Ground state of 24 particles with the Coulomb repulsion 1/r on a sphere under gravity

24 identical classical particles lie on the sphere ρ² + z² = 1, each with the energy U = 2(1 + z) (ρ is the distance from the z axis). Each of the 276 pairs adds v = 1/r, with r the straight-line distance. Enclose the lowest energy E₀ over all configurations.

Bounds are rounded outwards (lower ones down, upper ones up). Gaps come from the printed bounds, and shares of the gap are rounded so that they add up.

The tangent in r² at r = 1.44 gives v ≥ 1.0416 − 0.16745r² (rounded outwards). All points lie in a ball of squared radius 1, so Σ_pairs r² ≤ 576, while U ≥ 0, and E₀ ≥ 191.0.

The best of 600 numerical descents (point group C4), with its particles grouped by place on the meridian, and with distances and energies from the unrounded positions:
particles | ρ | z | azimuths φ (°) | nearest r | ΣU | Σv within
4 | 0.598 | 0.801 | 0 90 180 270 | 0.809 | 14.412 | 6.402
4 | 0.963 | 0.27 | 46 136 226 316 | 0.716 | 10.159 | 3.976
4 | 0.995 | 0.098 | 4 94 184 274 | 0.702 | 8.787 | 3.847
4 | 0.916 | −0.402 | 61 151 241 331 | 0.665 | 4.786 | 4.181
4 | 0.839 | −0.545 | 18 108 198 288 | 0.665 | 3.642 | 4.565
4 | 0.445 | −0.895 | 64 154 244 334 | 0.63 | 0.837 | 8.596
Pairs between rows add 194.476. The total, verified and rounded up, gives E₀ ≤ 268.67.

Let K(x, x′) = Σ_m K_m(s, s′) cos m(φ − φ′), s being the place on the meridian. If each K_m is a positive semidefinite form in a few functions of s, then Σ_ij K, with i = j included, is a sum of squares. Subtracting it and sharing the one-body terms among the pairs gives E₀ ≥ 276 min [v − 2K(x, x′) + W(x) + W(x′)] with W = [U − K(x, x)]/23. With functions adapted to the trial configuration above, a semidefinite program picks K at sampled positions, and the minimum is then bounded rigorously on small cells that cover all positions. Its dual, the relaxed optimum, is a pair distribution that no configuration need have. The table gives its (uncertified) particle count and mean z in zones cut midway between the rows above. Gaps are relative to 24a|v′(a)| = 35.1, with a = 0.683 the median nearest distance.
functions for m = 0, 1, … | relaxed optimum | lower bound | gap | seconds
5 3 2 | 2.01 at 0.88, 5.25 at 0.25, 0.99 at ≈0, 9.87 at −0.22, 1.54 at −0.68, 4.34 at −0.87 | 254.2 | 41% | 6.9
6 4 4 2 1 | 3.58 at 0.74, 3.48 at 0.45, 3.54 at −0.01, 5.85 at −0.3, 4.54 at −0.65, 3.01 at −0.93 | 264.29 | 12% | 7.8
9 6 6 5 3 2 1 | 3.41 at 0.78, 3.67 at 0.44, 4.97 at ≈0, 3.46 at −0.29, 4.73 at −0.62, 3.76 at −0.87 | 267.90 | 2.2% | 8.9
12 9 8 8 7 6 4 3 2 2 | 3.73 at 0.78, 4.23 at 0.37, 4.06 at ≈0, 4.18 at −0.32, 3.85 at −0.61, 3.95 at −0.87 | 268.45 | 0.63% | 15
13 12 11 10 9 8 7 6 5 3 3 2 1 | 3.78 at 0.77, 4.1 at 0.37, 3.94 at 0.01, 4.06 at −0.3, 3.95 at −0.59, 4.17 at −0.87 | 268.47 | 0.57% | 20

A harmonic costs nothing on a thin ring where its own sum vanishes. On the trial's first row of 4, the unrounded angles give Σ_ij cos m(φ − φ′) = 0, 0, 0, 16, 0, 0, 0, 16, 0, 0, 0, 16 for m = 1 to 12. Of the best kernel's gap of 0.20 (with shares from unrounded values), 15% is the trial's Σ_ij K, led by m = 4 (11%) and m = 0 (4%). Passing from sampled positions to whole cells loses 30%, and the rest is pairs above the minimum.

The number n of particles with z > cos(25π/32) ≈ −0.773 is 20 in the trial and 20.44 in the best kernel's relaxed optimum. Adding up the table's zones by their means would give 19.83, but the cut runs through a zone. Once n is fixed, pairs with two, one or no particles there can have separate minima. For n = 20 a new kernel gives 190 × 0.972764 + 80 × 0.97274 + 6 × 0.972733 ≥ 268.48. One more kernel is made for n = 0 to 19 together and one for n = 21 to 24 together (46 s in all), and each n takes the best bound from any kernel, the earlier ones included:
n | E, at least
0 | 268.52
1 to 5 | 268.51
6 to 9 | 268.50
10 to 15 | 268.49
16 to 24 | 268.48
No value of n is ruled out. In all, 268.48 ≤ E₀ ≤ 268.67, a gap of 0.54% against the tangent's 221%.